Intermediate Hamiltonians for a sum of inverse powers

In the continuum in three dimensions, H = −∇² + V(r) (ħ = 1, mass ½), with V(r) = −6/r + 6/r³. Bound the lowest level E with ℓ = 0 and with ℓ = 1, by splitting off a solvable Coulomb Hamiltonian H₀ and projecting the rest on N functions. Errors, in brackets, are relative to the binding energy.

Bounds are rounded outwards (lower ones down, upper ones up), and the Sturmians' κ and Z in the safe direction. Errors come from the printed numbers.

Write H = H₀ + W with W > 0. By Cauchy–Schwarz, W ≥ Σ|i⟩(B⁻¹)ᵢⱼ⟨j| for any N functions, where Bᵢⱼ = ⟨i|1/W|j⟩. Bazley takes H₀'s lowest eigenstates, so the levels are bounded below by those of an N×N matrix, but capped at the first level of H₀ that is left out. Ritz's upper bound uses ⟨i|W|j⟩ in place of B⁻¹. Integrals and eigenvalues are enclosed in interval arithmetic, and errors are measured from the middle of a validated node count's interval. The tables give that matrix's lowest eigenvalue (the lower end of its enclosure), the cap, and the resulting bounds.

For ℓ = 0, −1.4538557 < E < −1.4538556, and the next level is between −0.7532 and −0.7531. The base potential −6/r leaves W = 6/r³. H₀'s levels begin −9, −9/4 and −1, and its first two reduced radial functions are r e^(−3r) and (1 − 3r/2)r e^(−3r/2). In the first, ⟨1/W⟩ = 5/108 ≈ 0.0462963, whose inverse 21.6000 replaces a ⟨W⟩ that diverges. For N = 2, with normalized functions, B ≈ [[0.04629630, −0.09196735], [−0.09196735, 2.037037]] and B⁻¹ ≈ [[23.7281, 1.07127], [1.07127, 0.539274]].
N | matrix's lowest | cap | lower | Ritz | lower, next level
1 | 12.60 | −9/4 | −2.25 (55%) | infinite | −2.25 (199%)
2 | −1.7802 | −1 | −1.79 (23%) | not tried | −1.000 (33%)
3 | −1.708 | −9/16 | −1.71 (18%) | not tried | −0.940 (25%)
4 | −1.683 | −0.36 | −1.69 (16%) | not tried | −0.922 (22%)
6 | −1.666 | −9/49 | −1.67 (15%) | not tried | −0.908 (21%)
The cap sets the lower bound on E at N = 1.

The deeper base −16/r, tuned for N = 6, has the levels −64, −16 and −64/9. In its lowest state, ⟨1/W⟩ ≈ 0.001967195, whose inverse 508.338 replaces a ⟨W⟩ that diverges. For N = 2, with normalized functions, B ≈ [[0.001967195, −0.002861573], [−0.002861573, 0.03967667]] and B⁻¹ ≈ [[567.920, 40.9597], [40.9597, 28.1578]].
N | matrix's lowest | cap | lower | Ritz | lower, next level
1 | 444.3 | −16 | −16.0 (1000%) | infinite | −16.0 (2020%)
2 | 8.77 | −64/9 | −7.12 (390%) | not tried | −7.12 (845%)
3 | −0.890 | −4 | −4.00 (175%) | not tried | −4.00 (431%)
4 | −1.4432 | −2.56 | −2.56 (76%) | not tried | −2.56 (240%)
6 | −1.454363 | −64/49 | −1.45437 (0.035%) | not tried | −1.307 (74%)
The cap sets the lower bound on E at N = 1, 2, 3 and 4.

Bound Coulomb states are not complete, but the Sturmians Sₙ, which are r e^(−κr) times Laguerre polynomials orthonormal in the weight 1/r, are. With a base −Z/r, they make H₀ + κ² diagonal, with entries 2κ(n + 1) − Z for n = 0, 1, …. Projecting W on Sₙ/r then proves E ≥ −κ² if that diagonal plus B⁻¹ is positive, and no omitted entry is negative. Any Z ≥ 6 keeps W positive, and Z is taken about as large as the omitted entries allow. The Ritz column uses its own κ, at which −κ² is its result. For N = 1, κ = 1.5 and Z = 6 give the entries −3 and 0, and B⁻¹ ≈ 9.00000 lifts the first to 6.0. For N = 2, κ = 1.2082 and Z = 7.2 give the entries −4.7836, −2.3672 and 0.0492. Then B ≈ [[0.1139334, −0.1159115], [−0.1159115, 0.2811456]], and the sum [[10.3347, 6.23301], [6.23301, 3.75944]] has determinant 0.0023.
N | κ | Z | lower | Sturmian Ritz | time
1 | 1.5 | 6 | −2.25 (55%) | infinite | 6 ms
2 | 1.2082 | 7.2 | −1.4598 (0.41%) | not tried | 0.1 s
3 | 1.20589 | 9.6 | −1.45418 (0.022%) | not tried | 0.2 s
4 | 1.205827 | 12 | −1.45402 (0.011%) | not tried | 0.3 s
6 | 1.205787 | 16 | −1.453923 (0.0046%) | not tried | 0.5 s
From below, three Sturmians beat the best result with six bound states.

For ℓ = 1, −1.1554050 < E < −1.1554049, and the next level is between −0.6323 and −0.6322. With the base −6/r, H₀'s levels begin −9/4, −1 and −9/16, and its first two reduced radial functions are r²e^(−3r/2) and (1 − r/2)r²e^(−r). In the first, ⟨1/W⟩ = 35/27 ≈ 1.296296, whose inverse 0.771429 replaces ⟨W⟩ = 27/4 = 6.75. For N = 2, with normalized functions, B ≈ [[1.296296, −1.981809], [−1.981809, 17.50000]] and B⁻¹ ≈ [[0.932955, 0.105654], [0.105654, 0.0691077]].
N | matrix's lowest | cap | lower | Ritz | lower, next level
1 | −1.479 | −1 | −1.48 (28%) | 4.50 (489%) | −1.000 (58%)
2 | −1.344 | −9/16 | −1.35 (17%) | −1.123 (2.8%) | −0.904 (43%)
3 | −1.305 | −0.36 | −1.31 (13%) | −1.132 (2.0%) | −0.860 (36%)
4 | −1.288 | −1/4 | −1.29 (12%) | −1.136 (1.7%) | −0.837 (32%)
6 | −1.274 | −9/64 | −1.28 (11%) | −1.138 (1.5%) | −0.816 (29%)

The deeper base −17/r, tuned for N = 6, has the levels −289/16, −289/36 and −289/64. In its lowest state, ⟨1/W⟩ ≈ 0.02388028, whose inverse 41.8756 replaces ⟨W⟩ = 5661/32 ≈ 176.906. For N = 2, with normalized functions, B ≈ [[0.02388028, −0.01810061], [−0.01810061, 0.1078888]] and B⁻¹ ≈ [[47.9765, 8.04907], [8.04907, 10.6192]].
N | matrix's lowest | cap | lower | Ritz | lower, next level
1 | 23.81 | −289/36 | −8.03 (595%) | 159 (13900%) | −8.03 (1170%)
2 | 0.397 | −289/64 | −4.52 (291%) | 2.38 (306%) | −4.52 (615%)
3 | −1.0579 | −2.89 | −2.89 (150%) | −0.99 (14%) | −2.89 (357%)
4 | −1.15422 | −289/144 | −2.01 (74%) | −1.1517 (0.32%) | −2.01 (218%)
6 | −1.155507 | −289/256 | −1.15551 (0.0091%) | −1.15496 (0.039%) | −1.129 (79%)
The cap sets the lower bound on E at N = 1, 2, 3 and 4.

With Sturmians, the entries are 2κ(n + 2) − Z. For N = 1, κ = 1.076 and Z = 6.45 give the entries −2.146 and 0.006, and B⁻¹ ≈ 2.14653 lifts the first to 0.00053. For N = 2, κ = 1.07524 and Z = 8.6 give the entries −4.29904, −2.14856 and 0.00192. Then B ≈ [[0.205885, −0.0777393], [−0.0777393, 0.239274]], and the sum [[1.23721, 1.79871], [1.79871, 2.61514]] has determinant 0.00012.
N | κ | Z | lower | Sturmian Ritz | time
1 | 1.076 | 6.45 | −1.1578 (0.21%) | −0.67 (42%) | 50 ms
2 | 1.07524 | 8.6 | −1.15615 (0.064%) | −1.1487 (0.58%) | 0.1 s
3 | 1.07504 | 10.7 | −1.15572 (0.027%) | −1.1508 (0.40%) | 0.2 s
4 | 1.074952 | 12.8 | −1.15553 (0.011%) | −1.1533 (0.18%) | 0.3 s
6 | 1.0749053 | 17 | −1.155422 (0.0015%) | −1.15506 (0.030%) | 0.6 s
From below, six Sturmians beat the best result with six bound states.